He₄⁷⁺ as a trapezoid: a lower bound from the local energy of a combination of Slater functions

An electron moves around these fixed nuclei, with positions (x, y, z) in bohr:
  1: charge 2 at (−0.7, 0.8, 0)
  2: charge 2 at (−0.7, −0.8, 0)
  3: charge 2 at (0.69, 1.6, 0)
  4: charge 2 at (0.69, −1.6, 0)
E is the ground-state energy. In atomic units, without the constant repulsion between the nuclei, H = −∇²/2 + V, where V is the sum over the nuclei of −(charge)/(distance from the nucleus). Write Δ for ∇².
A variational calculation with many Gaussians gives E ≈ −5.560 (computed). The task is to prove a lower bound without a basis set.

Terms that are alike share a coefficient, and are written as sums:
  Σ is over all the nuclei
  Σ_A is over nuclei 1 and 2
  Σ_K is over the pair (1, 2), 1.6 apart
  Σ_L is over the pairs (1, 3) and (2, 4), 1.6 apart
  Σ_M is over the pair (3, 4), 3.2 apart
Inside a sum, a is the electron's distance from the first nucleus and b from the second. So |∇a| = 1 and Δa = 2/a, and c = ∇a·∇b is the cosine of the angle between the directions to the two nuclei. Also r² = x² + y² + z².

For a positive function P, which may have cusps but no kink across a surface, the local energy of φ = P is
  W = Hφ/φ = V − ΔP/(2P).
For any state ψ, integration by parts gives ⟨ψ|H − W|ψ⟩ = ∫|∇ψ − ψ∇φ/φ|²/2 ≥ 0, so E ≥ inf W (Barta's inequality). If P is a linear combination of fixed functions, W ≥ a given bound is one linear constraint on the coefficients for each point, so the best bound comes from linear programs, and needs no integrals. Only a few constraints are active. Adding a multiple of f to P changes W at the rate ((V − W)f − Δf/2)/P. The sum of these rates, weighted by the active constraints' Lagrange multipliers, is the rate at which the best bound starts to change, so it gives the coefficient's sign. The exception is an f that outgrows P far away, as a negative coefficient would then make P negative. Limits are for ε → 0⁺. Where W diverges, the constraint is that its leading coefficient is not negative, and the rates are those of that coefficient. The rates use the printed coefficients. Multipliers and optimized values are only computed. The multipliers add up to 1, apart from those where W diverges, and negligible ones are left out. “Proved” means that P > 0 and W ≥ the bound were verified for all configurations by interval arithmetic on boxes, with 1/r as a coordinate far away, and with each pole bounded through its coefficient. Proved bounds are rounded down, and the gaps and their percentages come from the bounds and E as printed.

Far away, W tends to −k²/2 if P falls off as exp(−kr), so the bound can only approach E if k ≤ √(−2E) ≈ 3.33. Start with equal orbitals on all the nuclei, P = Σ(exp(−2.9a)). At a nucleus, W has a pole with coefficient 2.9/P minus the charge. For one nucleus of each kind:
  nucleus 1: P ≈ 1.020, coefficient 0.843
  nucleus 3: P ≈ 1.010, coefficient 0.871
No pole is negative, and E ≥ −7.7 is proved, which leaves a gap of 2.1 to the computed E. W is lowest at (0, 0, 0), 1.1 from nuclei 1 and 2, which is constraint (1).

Each new term comes from a scan of simple ones, with exponents and constants sized from the variational calculation. Every candidate in turn is added, with all the coefficients roughly optimized, and is set aside if that fails or makes them very large. One of the rest is picked by how close its bound comes to the computed E, with a penalty for a long formula. The other candidates shown are sampled afterwards, favouring those that gain, but leaving out any that beat it or nearly tie. Pairs of the candidates shown are tried too, though some may be skipped. A pair is kept only if it looks clearly better than those tried that include the term picked and have no tiny coefficient. The search also tries dropping a term that it added earlier. These tries are reported only when they are adopted.

Round 1. About 90 candidates are tried for a term βf, including these:
  f = Σ_M(ab exp(−1.45a − 1.45b)), Δf = Σ_M((2a/b + 2b/a − 2.9a(2 + c) − 2.9b(2 + c) + 2c + 4.205ab(1 + c)) exp(−1.45a − 1.45b)). It outgrows P far away, so on its own it needs β ≥ 0.
  f = Σ_K(exp(−0.58a − 2.32b) + exp(−2.32a − 0.58b)), Δf = Σ_K((−1.16/a − 4.64/b + 0.3364(17 + 8c)) exp(−0.58a − 2.32b) + (−4.64/a − 1.16/b + 0.3364(17 + 8c)) exp(−2.32a − 0.58b)).
  f = Σ_L(ab exp(−1.45a − 1.45b)), Δf = Σ_L((2a/b + 2b/a − 2.9a(2 + c) − 2.9b(2 + c) + 2c + 4.205ab(1 + c)) exp(−1.45a − 1.45b)). It outgrows P far away, so on its own it needs β ≥ 0.
  f = Σ_L((a + b)² exp(−1.45a − 1.45b)), Δf = Σ_L((4(a + b)/a − 2.9(a + b)²/a + 4(a + b)/b − 2.9(a + b)²/b + 4(1 + c) − 11.6(1 + c)(a + b) + 4.205(1 + c)(a + b)²) exp(−1.45a − 1.45b)). It outgrows P far away, so on its own it needs β ≥ 0.
With all the coefficients optimized again:
  f | rate at (1) | best β | bound
  Σ_M(ab exp(−1.45a − 1.45b)) | 0.50 | 19 | −7.07
  Σ_K(exp(−0.58a − 2.32b) + exp(−2.32a − 0.58b)) | 1.5 | 0.62 | −7.33
  Σ_L(ab exp(−1.45a − 1.45b)) | 1.5 | 2.8 | −6.87
  Σ_L((a + b)² exp(−1.45a − 1.45b)) | 6.0 | 0.89 | −6.82
Some of their pairs, including the one that looked best, as βf + γg:
  f | g | best β, γ | bound
  Σ_K(exp(−0.58a − 2.32b) + exp(−2.32a − 0.58b)) | Σ_L(ab exp(−1.45a − 1.45b)) | 1.2, 2.0 | −6.56
  Σ_M(ab exp(−1.45a − 1.45b)) | Σ_L((a + b)² exp(−1.45a − 1.45b)) | 0.71, 0.88 | −6.82
  Σ_K(exp(−0.58a − 2.32b) + exp(−2.32a − 0.58b)) | Σ_L((a + b)² exp(−1.45a − 1.45b)) | 2.7, 1.3 | −6.78
  Σ_M(ab exp(−1.45a − 1.45b)) | Σ_K(exp(−0.58a − 2.32b) + exp(−2.32a − 0.58b)) | 15, 0.42 | −6.67
Keep Σ_K(exp(−0.58a − 2.32b) + exp(−2.32a − 0.58b)) and Σ_L(ab exp(−1.45a − 1.45b)), so that P = Σ(exp(−2.9a)) + β Σ_K(exp(−0.58a − 2.32b) + exp(−2.32a − 0.58b)) + γ Σ_L(ab exp(−1.45a − 1.45b)).
With γ = 2 and β = 1, E ≥ −6.57 is proved, which leaves a gap of 1.0.
At the optimum, the active constraint is:
  (1) (−0.23, 0.99, 0), 0.51 from nucleus 1: multiplier 1

Round 2. About 90 candidates are tried for a term δf, including these:
  f = Σ_L(exp(−0.58a − 2.32b)), Δf = Σ_L((−1.16/a − 4.64/b + 0.3364(17 + 8c)) exp(−0.58a − 2.32b)).
  f = Σ_L(exp(−2a − 2b)), Δf = Σ_L((−4/a − 4/b + 8 + 8c) exp(−2a − 2b)).
  f = Σ_L((b − a) exp(−2.9b)), Δf = Σ_L((−2/a + 2/b − 5.8(b − a)/b + 5.8(c − 1) + 8.41(b − a)) exp(−2.9b)).
  f = z² exp(−2.9√(2 + r²))/(2 + r²), Δf = (2/(2 + r²) − 20.3z²/((2 + r²)√(2 + r²)) − 14z²/(2 + r²)² + 8.41r²z²/(2 + r²)² + 14.5r²z²/((2 + r²)²√(2 + r²)) + 8r²z²/(2 + r²)³) exp(−2.9√(2 + r²)).
  f = Σ_M(ab exp(−1.45a − 1.45b)).
With all the coefficients optimized again:
  f | rate at (1) | best δ | bound
  Σ_L(exp(−0.58a − 2.32b)) | 0.075 | 3.5 | −6.43
  Σ_L(exp(−2a − 2b)) | 0.36 | 4.6 | −6.11
  Σ_L((b − a) exp(−2.9b)) | 0.42 | 0.26 | −6.46
  z² exp(−2.9√(2 + r²))/(2 + r²) | −0.0041 | −11 | −6.52
  Σ_M(ab exp(−1.45a − 1.45b)) | −0.0052 | no gain (meaning under about 1% of what is left to gain)
Keep Σ_L(exp(−2a − 2b)), so that P = Σ(exp(−2.9a)) + β Σ_K(exp(−0.58a − 2.32b) + exp(−2.32a − 0.58b)) + γ Σ_L(ab exp(−1.45a − 1.45b)) + δ Σ_L(exp(−2a − 2b)).
With δ = 4, γ = 3.5 and β = 4, E ≥ −6.12 is proved, which leaves a gap of 0.56.
At the optimum, the active constraints are:
  (1) (0, 0, 0), 1.1 from nuclei 1 and 2: multiplier 0.65
  (2) (−0.66, 1.11, 0), 0.31 from nucleus 1: multiplier 0.35

Round 3. So far k = 2.9. Try other values in P = Σ(exp(−ka)) + β Σ_K(exp(−0.8ka − 0.2kb) + exp(−0.2ka − 0.8kb)) + γ Σ_L(ab exp(−0.5ka − 0.5kb)) + δ Σ_L(exp(−2a − 2b)), optimizing the coefficients for each:
  k = 2.4: −6.14
  k = 2.6: −6.06
  k = 2.9: −6.11
  k = 3.1: −6.19
  k = 3.3: −6.29
Keep k = 2.6, so that P = Σ(exp(−2.6a)) + β Σ_K(exp(−0.52a − 2.08b) + exp(−2.08a − 0.52b)) + γ Σ_L(ab exp(−1.3a − 1.3b)) + δ Σ_L(exp(−2a − 2b)).
With δ = 5, γ = 1.7 and β = 3, E ≥ −6.07 is proved, which leaves a gap of 0.51.
At the optimum, the active constraints are:
  (1) (0.05, 0.43, 0), 0.84 from nucleus 1: multiplier 0.82
  (2) (−0.71, 0.97, 0), 0.17 from nucleus 1: multiplier 0.18

Round 4. About 90 candidates are tried for a term ηf, including these:
  f = Σ_L(b exp(−2.6a)), Δf = Σ_L((2/b − 5.2b/a + 6.76b − 5.2c) exp(−2.6a)).
  f = Σ_M(ab exp(−2a − 2b)), Δf = Σ_M((2a/b + 2b/a − 8a − 8b + 2c + 8ab − 4ac − 4bc + 8abc) exp(−2a − 2b)).
  f = Σ_L(exp(−5a − 5b)), Δf = Σ_L((−10/a − 10/b + 50 + 50c) exp(−5a − 5b)).
  f = exp(−4√(2 + r²)), Δf = (16r²/(2 + r²) + 4r²/((2 + r²)√(2 + r²)) − 12/√(2 + r²)) exp(−4√(2 + r²)).
  f = exp(−4√(0.5 + r²)), Δf = (16r²/(0.5 + r²) + 4r²/((0.5 + r²)√(0.5 + r²)) − 12/√(0.5 + r²)) exp(−4√(0.5 + r²)).
  f = Σ_L(exp(−1.3a − 1.3b)), Δf = Σ_L((−2.6/a − 2.6/b + 3.38(1 + c)) exp(−1.3a − 1.3b)).
With all the coefficients optimized again:
  f | rates at (1), (2) | weighted sum | best η | bound
  Σ_L(b exp(−2.6a)) | −0.29, 0.94 | −0.069 | −0.22 | −6.04
  Σ_M(ab exp(−2a − 2b)) | 0.0047, −0.0032 | 0.0033 | 64 | −6.00
  Σ_L(exp(−5a − 5b)) | −0.00037, 0.00084 | −0.00015 | no gain
  exp(−4√(2 + r²)) | 0.011, −0.0031 | 0.0085 | 38 | −5.90
  exp(−4√(0.5 + r²)) | 0.20, −0.024 | 0.16 | 1.8 | −5.95
  Σ_L(exp(−1.3a − 1.3b)) | 0.041, −0.10 | 0.016 | 1.2 | −6.04
Keep exp(−4√(2 + r²)), so that P = Σ(exp(−2.6a)) + β Σ_K(exp(−0.52a − 2.08b) + exp(−2.08a − 0.52b)) + γ Σ_L(ab exp(−1.3a − 1.3b)) + δ Σ_L(exp(−2a − 2b)) + η exp(−4√(2 + r²)).
With η = 40, δ = 7, γ = 1.2 and β = 2.8, E ≥ −5.92 is proved, which leaves a gap of 0.36.
At the optimum, the active constraints are:
  (1) (−0.31, 0.61, 0.35), 0.56 from nucleus 1: multiplier 0.59
  (2) (0.75, 0.88, 0), 0.72 from nucleus 3: multiplier 0.3
  (3) (−0.82, 1.02, 0), 0.25 from nucleus 1: multiplier 0.11

Round 5. About 90 candidates are tried for a term ζf, including these:
  f = Σ_L((b − a) exp(−2.6b)), Δf = Σ_L((−2/a + 2/b − 10.4 + 5.2a/b − 6.76a + 6.76b + 5.2c) exp(−2.6b)).
  f = Σ_L(a² exp(−2.6b)), Δf = Σ_L((6 − 5.2a²/b + 6.76a² − 10.4ac) exp(−2.6b)).
  f = Σ_M((a² − b²) exp(−4a) + (b² − a²) exp(−4b)), Δf = Σ_M((−24a + 8b²/a + 16a² − 16b² + 16bc) exp(−4a) + (8a²/b − 24b − 16a² + 16ac + 16b²) exp(−4b)).
  f = Σ_L(exp(−1.3a − 1.3b)).
  f = Σ_L(b² exp(−2.6a)), Δf = Σ_L((6 − 5.2b²/a + 6.76b² − 10.4bc) exp(−2.6a)).
  f = Σ_A(exp(−4a)), Δf = Σ_A((16 − 8/a) exp(−4a)).
  f = Σ_L((a + b) exp(−1.3a − 1.3b)), Δf = Σ_L((2/a − 2.6(a + b)/a + 2/b − 2.6(a + b)/b − 5.2(1 + c) + 3.38(1 + c)(a + b)) exp(−1.3a − 1.3b)).
With all the coefficients optimized again:
  f | rates at (1), (2), (3) | weighted sum | best ζ | bound
  Σ_L((b − a) exp(−2.6b)) | 0.028, 0.57, −0.040 | 0.18 | 0.12 | −5.88
  Σ_L(a² exp(−2.6b)) | −0.098, −0.80, −0.038 | −0.30 | −0.063 | −5.89
  Σ_M((a² − b²) exp(−4a) + (b² − a²) exp(−4b)) | 0.12, 4.9, 0.082 | 1.5 | 0.013 | −5.89
  Σ_L(exp(−1.3a − 1.3b)) | 0.019, 0.12, −0.067 | 0.040 | 3.2 | −5.80
  Σ_L(b² exp(−2.6a)) | −0.98, −0.24, 0.80 | −0.56 | −0.069 | −5.87
  Σ_A(exp(−4a)) | −0.22, −0.037, 0.71 | −0.063 | no gain
  Σ_L((a + b) exp(−1.3a − 1.3b)) | 0.019, 0.34, −0.25 | 0.086 | 0.95 | −5.84
Keep Σ_L(exp(−1.3a − 1.3b)), so that P = Σ(exp(−2.6a)) + β Σ_K(exp(−0.52a − 2.08b) + exp(−2.08a − 0.52b)) + γ Σ_L(ab exp(−1.3a − 1.3b)) + δ Σ_L(exp(−2a − 2b)) + η exp(−4√(2 + r²)) + ζ Σ_L(exp(−1.3a − 1.3b)).
With ζ = 3.2, η = 50, δ = 0.5, γ = 0 and β = 3, E ≥ −5.81 is proved, which leaves a gap of 0.25.

Round 6. The term Σ_L(ab exp(−1.3a − 1.3b)) now adds little, as the others alone can reach −5.801.
Drop it, so that P = Σ(exp(−2.6a)) + β Σ_K(exp(−0.52a − 2.08b) + exp(−2.08a − 0.52b)) + δ Σ_L(exp(−2a − 2b)) + η exp(−4√(2 + r²)) + ζ Σ_L(exp(−1.3a − 1.3b)).
With ζ = 3.2, η = 50, δ = 0.5 and β = 3, E ≥ −5.81 is proved, which leaves a gap of 0.25.
At the optimum, the active constraints are:
  (1) (−0.3, 0.62, 0.33), 0.55 from nucleus 1: multiplier 0.73
  (2) (−0.74, 0.98, 0), 0.18 from nucleus 1: multiplier 0.14
  (3) (1.4, 0, 0), 1.8 from nuclei 3 and 4: multiplier 0.13

Round 7. About 90 candidates are tried for a term γf, including these:
  f = Σ_K((a² − b²) exp(−4a) + (b² − a²) exp(−4b)), Δf = Σ_K((−24a + 8b²/a + 16a² − 16b² + 16bc) exp(−4a) + (8a²/b − 24b − 16a² + 16ac + 16b²) exp(−4b)).
  f = Σ_M(exp(−1.3a − 1.3b)/(a + b)), Δf = Σ_M((−2.6/(a(a + b)) − 2.6/(b(a + b)) + 3.38(1 + c)/(a + b) − 2/(a(a + b)²) − 2/(b(a + b)²) + 5.2(1 + c)/(a + b)² + 4(1 + c)/(a + b)³) exp(−1.3a − 1.3b)).
  f = z² exp(−2.6√(2 + r²))/(2 + r²), Δf = (2/(2 + r²) − 18.2z²/((2 + r²)√(2 + r²)) − 14z²/(2 + r²)² + 6.76r²z²/(2 + r²)² + 13r²z²/((2 + r²)²√(2 + r²)) + 8r²z²/(2 + r²)³) exp(−2.6√(2 + r²)).
  f = Σ_L((a + b)² exp(−1.3a − 1.3b)), Δf = Σ_L((4(a + b)/a − 2.6(a + b)²/a + 4(a + b)/b − 2.6(a + b)²/b + 4(1 + c) − 10.4(1 + c)(a + b) + 3.38(1 + c)(a + b)²) exp(−1.3a − 1.3b)). It outgrows P far away, so γ ≥ 0.
  f = Σ_L(exp(−2.08a − 0.52b)), Δf = Σ_L((−4.16/a − 1.04/b + 0.2704(17 + 8c)) exp(−2.08a − 0.52b)).
  f = x² exp(−4√(2 + r²)), Δf = (2 + 16r²x²/(2 + r²) + 4r²x²/((2 + r²)√(2 + r²)) − 28x²/√(2 + r²)) exp(−4√(2 + r²)).
  f = Σ_L(exp(−0.52a − 2.08b)), Δf = Σ_L((−1.04/a − 4.16/b + 0.2704(17 + 8c)) exp(−0.52a − 2.08b)).
With all the coefficients optimized again:
  f | rates at (1), (2), (3) | weighted sum | best γ | bound
  Σ_K((a² − b²) exp(−4a) + (b² − a²) exp(−4b)) | 0.79, −7.5, 0.012 | −0.47 | −0.054 | −5.786
  Σ_M(exp(−1.3a − 1.3b)/(a + b)) | −0.0019, −0.0031, 0.083 | 0.0090 | no gain
  z² exp(−2.6√(2 + r²))/(2 + r²) | −0.0023, −0.0011, −0.015 | −0.0038 | −1.5 | −5.798
  Σ_L((a + b)² exp(−1.3a − 1.3b)) | −0.18, −1.3, 3.0 | 0.077 | no gain
  Σ_L(exp(−2.08a − 0.52b)) | 0.052, 0.19, −0.0082 | 0.063 | 1.3 | −5.755
  x² exp(−4√(2 + r²)) | −0.00073, −0.0010, 0.027 | 0.0028 | no gain
  Σ_L(exp(−0.52a − 2.08b)) | −0.044, −0.12, 0.015 | −0.047 | −0.87 | −5.772
Keep Σ_L(exp(−2.08a − 0.52b)), so that P = Σ(exp(−2.6a)) + β Σ_K(exp(−0.52a − 2.08b) + exp(−2.08a − 0.52b)) + δ Σ_L(exp(−2a − 2b)) + η exp(−4√(2 + r²)) + ζ Σ_L(exp(−1.3a − 1.3b)) + γ Σ_L(exp(−2.08a − 0.52b)).
With γ = 1.3, ζ = 3.9, η = 60, δ = −2.6 and β = 3.5, E ≥ −5.76 is proved, which leaves a gap of 0.20.
At the optimum, the active constraints are:
  (1) (−0.33, 0.5, 0.2), 0.52 from nucleus 1: multiplier 0.57
  (2) (0.6, 0.9, 0), 0.71 from nucleus 3: multiplier 0.27
  (3) (−0.74, 0.89, 0), 0.098 from nucleus 1: multiplier 0.09
  (4) (−0.6, 0, 0.5), 0.95 from nuclei 1 and 2: multiplier 0.07

Round 8. About 90 candidates are tried for a term κf, including these:
  f = Σ_K((a² − b²) exp(−10a) + (b² − a²) exp(−10b)), Δf = Σ_K((−60a + 20b²/a + 100a² − 100b² + 40bc) exp(−10a) + (20a²/b − 60b − 100a² + 40ac + 100b²) exp(−10b)).
  f = Σ_L(a² exp(−2.6b)). It outgrows P far away, so κ ≥ 0.
  f = Σ_M(exp(−1.3a − 2.6b) + exp(−2.6a − 1.3b)), Δf = Σ_M((−2.6/a − 5.2/b + 1.69(5 + 4c)) exp(−1.3a − 2.6b) + (−5.2/a − 2.6/b + 1.69(5 + 4c)) exp(−2.6a − 1.3b)).
  f = Σ_A(exp(−2.6a)), Δf = Σ_A((6.76 − 5.2/a) exp(−2.6a)).
  f = Σ_L((b² − a²) exp(−4b)), Δf = Σ_L((8a²/b − 24b − 16a² + 16ac + 16b²) exp(−4b)).
  f = Σ_A(exp(−4a)).
  f = Σ_M(exp(−1.3a − 1.3b)), Δf = Σ_M((−2.6/a − 2.6/b + 3.38(1 + c)) exp(−1.3a − 1.3b)).
With all the coefficients optimized again:
  f | rates at (1), (2), (3), (4) | weighted sum | best κ | bound
  Σ_K((a² − b²) exp(−10a) + (b² − a²) exp(−10b)) | 0.24, 0.00040, −16, 0.0037 | −1.3 | −0.012 | −5.750
  Σ_L(a² exp(−2.6b)) | −0.053, −1.1, −0.027, −0.013 | −0.33 | no gain
  Σ_M(exp(−1.3a − 2.6b) + exp(−2.6a − 1.3b)) | −0.0020, 0.029, −0.0031, −0.0010 | 0.0063 | 13 | −5.723
  Σ_A(exp(−2.6a)) | −0.072, −0.10, 1.3, −0.15 | 0.038 | 0.13 | −5.752
  Σ_L((b² − a²) exp(−4b)) | −0.0041, 0.99, −0.027, −0.0043 | 0.26 | 0.014 | −5.751
  Σ_A(exp(−4a)) | −0.17, −0.046, 3.4, −0.17 | 0.18 | 0.054 | −5.750
  Σ_M(exp(−1.3a − 1.3b)) | −0.0058, 0.047, −0.019, −0.0021 | 0.0075 | 5.8 | −5.742
Keep Σ_M(exp(−1.3a − 2.6b) + exp(−2.6a − 1.3b)), so that P = Σ(exp(−2.6a)) + β Σ_K(exp(−0.52a − 2.08b) + exp(−2.08a − 0.52b)) + δ Σ_L(exp(−2a − 2b)) + η exp(−4√(2 + r²)) + ζ Σ_L(exp(−1.3a − 1.3b)) + γ Σ_L(exp(−2.08a − 0.52b)) + κ Σ_M(exp(−1.3a − 2.6b) + exp(−2.6a − 1.3b)).
With κ = 13, γ = 3, ζ = 2.8, η = 100, δ = −0.3 and β = 5.1, E ≥ −5.727 is proved, which leaves a gap of 0.17.

In all, P = Σ(exp(−2.6a)) + 5.1 Σ_K(exp(−0.52a − 2.08b) + exp(−2.08a − 0.52b)) − 0.3 Σ_L(exp(−2a − 2b)) + 100 exp(−4√(2 + r²)) + 2.8 Σ_L(exp(−1.3a − 1.3b)) + 3 Σ_L(exp(−2.08a − 0.52b)) + 13 Σ_M(exp(−1.3a − 2.6b) + exp(−2.6a − 1.3b))
gives E ≥ −5.727. The gap is 3.0% of the binding energy, −E.